Moment hierarchy for a compass-type model on a 1/8-depleted square lattice, K = (−1, −0.5, −0.3)

Spins 1/2 with Pauli matrices σ = (X, Y, Z) sit on an infinite square lattice with 1/8 of its sites removed. Its 2D cell has seven sites (A, B, C, D1 to D4), and D3(−1,0) is D3 shifted by (−1,0) cells. Each cell's twelve bonds form three symmetry classes:
class 1, K₁ = −1: x-bonds A–D2, A–D3(−1,0); y-bonds A–D1, A–D4 (making four-arm stars)
class 2, K₂ = −0.5: x-bonds B–D1, B–D4(1,−1); y-bonds B–D2(0,−1), B–D3 (making four-arm stars)
class 3, K₃ = −0.3: x-bonds C–D2, C–D3; y-bonds C–D1, C–D4(1,0) (making four-arm stars)
H = Σ K σᵞᵢσᵞⱼ counts each bond once. Here γ is the bond's own axis. Bound the ground-state energy per site, e.

Bounds and proved ranges are rounded outwards (lower ends down, upper ends up). Gaps and percentages come from the printed numbers.

Let k₁, k₂, k₃ be the means of ⟨σᵞσᵞ⟩ over each class. Then e = −(4/7)k₁ − (2/7)k₂ − (6/35)k₃. A symmetry that permutes the bonds' axes permutes X, Y and Z with them, by a rotation that includes time reversal if the permutation is odd. Squares give a first bound. Products are symmetrized, so that anticommuting strings cancel, and a string outside H is bounded by ±1.
Call A site 0 and D2, D3(−1,0), D1, D4 sites 1 to 4, with T₁ = X₀X₁+X₀X₂+Y₀Y₃+Y₀Y₄. For V = −2.8 + T₁,
  0 ≤ V² = 7.84 − 5.6 T₁ + T₁².
On average T₁ = 4k₁ and T₁² ≤ 8, so −22.4 k₁ ≥ −15.84.
Call B site 0 and D1, D4(1,−1), D3, D2(0,−1) sites 1 to 4, with T₁ = X₀X₁+X₀X₂+Y₀Y₃+Y₀Y₄. For V = −2.8 + T₁,
  0 ≤ V² = 7.84 − 5.6 T₁ + T₁².
On average T₁ = 4k₂ and T₁² ≤ 8, so −22.4 k₂ ≥ −15.84.
Call C site 0 and D2, D3, D1, D4(1,0) sites 1 to 4, with T₁ = X₀X₁+X₀X₂+Y₀Y₃+Y₀Y₄. For V = −2.8 + T₁,
  0 ≤ V² = 7.84 − 5.6 T₁ + T₁².
On average T₁ = 4k₃ and T₁² ≤ 8, so −22.4 k₃ ≥ −15.84.
Multiplying by 0.02551, 0.01276 and 0.007653 and adding gives e ≥ −0.72743 + R, with the remainder R = −0.000005 k₁ + 0.00011 k₂ − 0.000002 k₃ (rounded away from zero). Since k₁ ≤ 1, k₂ ≥ −1 and k₃ ≤ 1, R ≥ −0.00012. So e ≥ −0.7276.

Any state bounds e from above. These repeat a unit along the given cell vectors, perhaps with commuting or disjoint gates on top, so that interval arithmetic can evaluate them on the infinite lattice.
optimized unit | repeated by | e ≤
seven unentangled spins | (1,0) (0,1) | −0.5627
seven spins with 12 commuting gates exp(−iθSᶻSᶻ), one a bond, in local axes | (1,0) (0,1) | −0.5987
one 14-site cluster | (1,1) (1,−1) | −0.5961
two 14-site clusters joined by four 4-site gates | (2,0) (0,2) | −0.6090

The matrix ⟨P†Q⟩ over any list of operators is positive semidefinite in every state. A ground state averaged over symmetries keeps its energy, so entries can be equated under translations and 4 point operations, and many vanish or coincide by spin symmetries and time reversal. Optimizing over the remaining entries, or moments, is a semidefinite program, whose dual certificate is verified in interval arithmetic. Lists are centred on A, B, C and D1, with 1 included, and reach is the sum of an operator's sites' distances from the centre, in bonds. For example, with A, D2, D1, D3(−1,0) as sites 0 to 3, the matrix's real part includes
P \ Q | X₀ | X₁ | X₃ | iZ₀Y₂
X₀ | 1 | k₁ | k₁ | k₁
X₁ | k₁ | 1 | ⟨X₁X₃⟩ | 0
X₃ | k₁ | ⟨X₁X₃⟩ | 1 | 0
iZ₀Y₂ | k₁ | 0 | 0 | 1

rung | operators added (how many at each centre) | moments | e ≥ | relative gap to −0.6090 | uncertified k₁, k₂, k₃ | seconds
1 | X, Y, Z to reach 1 (15+15+15+12); H's own bond strings to reach 1 (4+4+4+3) | 8 | −0.7274 | 19% | 0.71, 0.71, 0.71 | <0.1
2 | X, Y, Z to reach 7 (303+303+279+282); H's own bond strings to reach 9 (76+76+68+69) | 485 | −0.7274 | 19% | 0.71, 0.71, 0.71 | 0.6
3 | other Pauli strings on bonds to reach 5 (224+224+160+192) | 542 | −0.6538 | 7.4% | 0.64, 0.63, 0.61 | 0.7
4 | products of spins two steps apart to reach 4 (288+288+270+261) | 1129 | −0.6467 | 6.2% | 0.65, 0.58, 0.63 | 2
5 | three-spin products to reach 3 (378+378+378+324) | 1391 | −0.6314 | 3.7% | 0.64, 0.55, 0.62 | 4
6 | X, Y, Z to reach 8 (375+375+363+378); H's own bond strings to reach 13 (148+148+132+141); other Pauli strings on bonds to reach 15 (1536+1536+1440+1504); products of spins two steps apart to reach 10 (1476+1476+1350+1395); three-spin products to reach 5 (540+540+594+621) | 4168 | −0.6284 | 3.2% | 0.64, 0.54, 0.62 | 47
Three-spin products live on connected triples.

Starting from rung 5's −0.6314, each group of operators is either dropped or extended by one shell, and the extensions' gains were used to choose rung 6:
operators | e ≥ if dropped | next reach (how many) | moments | e ≥ if extended
X, Y, Z | −0.6329 | 8 (375+375+363+378) | 1452 | −0.6314
H's own bond strings | −0.6324 | 11 (108+108+96+104) | 1732 | −0.6312
other Pauli strings on bonds | −0.6338 | 7 (384+384+288+352) | 1431 | −0.6306
products of spins two steps apart | −0.6339 | 6 (594+594+414+531) | 1688 | −0.6305
three-spin products | −0.6467 | 4 (432+432+486+378) | 1547 | −0.6313
Dropping three-spin products costs most, 0.0153 or 68% of that rung's gap. Adding other Pauli strings on bonds gained 0.0736 at first, but only 0.0024 of that is lost by dropping them now.

Rung 6 raises the −0.7276 worked out above to −0.6284, with a separate certificate that isn't printed. So −0.6284 ≤ e ≤ −0.6090, which is 0.0463 to 0.0657 below the unentangled state's −0.5627. Diagonalizing 14 sites with periods (1,1) (1,−1) gives an uncertified −0.6201. Minimizing and maximizing a mean under rung 5 and e ≤ −0.6090 bounds it too.
symmetry-averaged mean | rung 6, uncertified | best trial state | proved range
k₁ | 0.645 | 0.638 | 0.578 to 0.686
k₂ | 0.541 | 0.503 | 0.357 to 0.627
k₃ | 0.615 | 0.588 | 0.447 to 0.682

At other values of K₂, rung 5 and a state with commuting gates, its repeating unit and angles chosen afresh for each row, give these bounds, beside the rung's uncertified means:
K₂ | e ≥ | e ≤ | relative gap | k₁ | k₂ | k₃
−1.1 | −0.8304 | −0.7898 | 5.1% | 0.62 | 0.60 | 0.58
−0.9 | −0.7624 | −0.7239 | 5.3% | 0.62 | 0.59 | 0.59
−0.7 | −0.6957 | −0.6591 | 5.6% | 0.63 | 0.58 | 0.61
−0.3 | −0.5724 | −0.5548 | 3.2% | 0.66 | 0.47 | 0.65
−0.1 | −0.5312 | −0.5288 | 0.45% | 0.70 | 0.20 | 0.70
0.3 | −0.5724 | −0.5548 | 3.2% | 0.66 | −0.47 | 0.65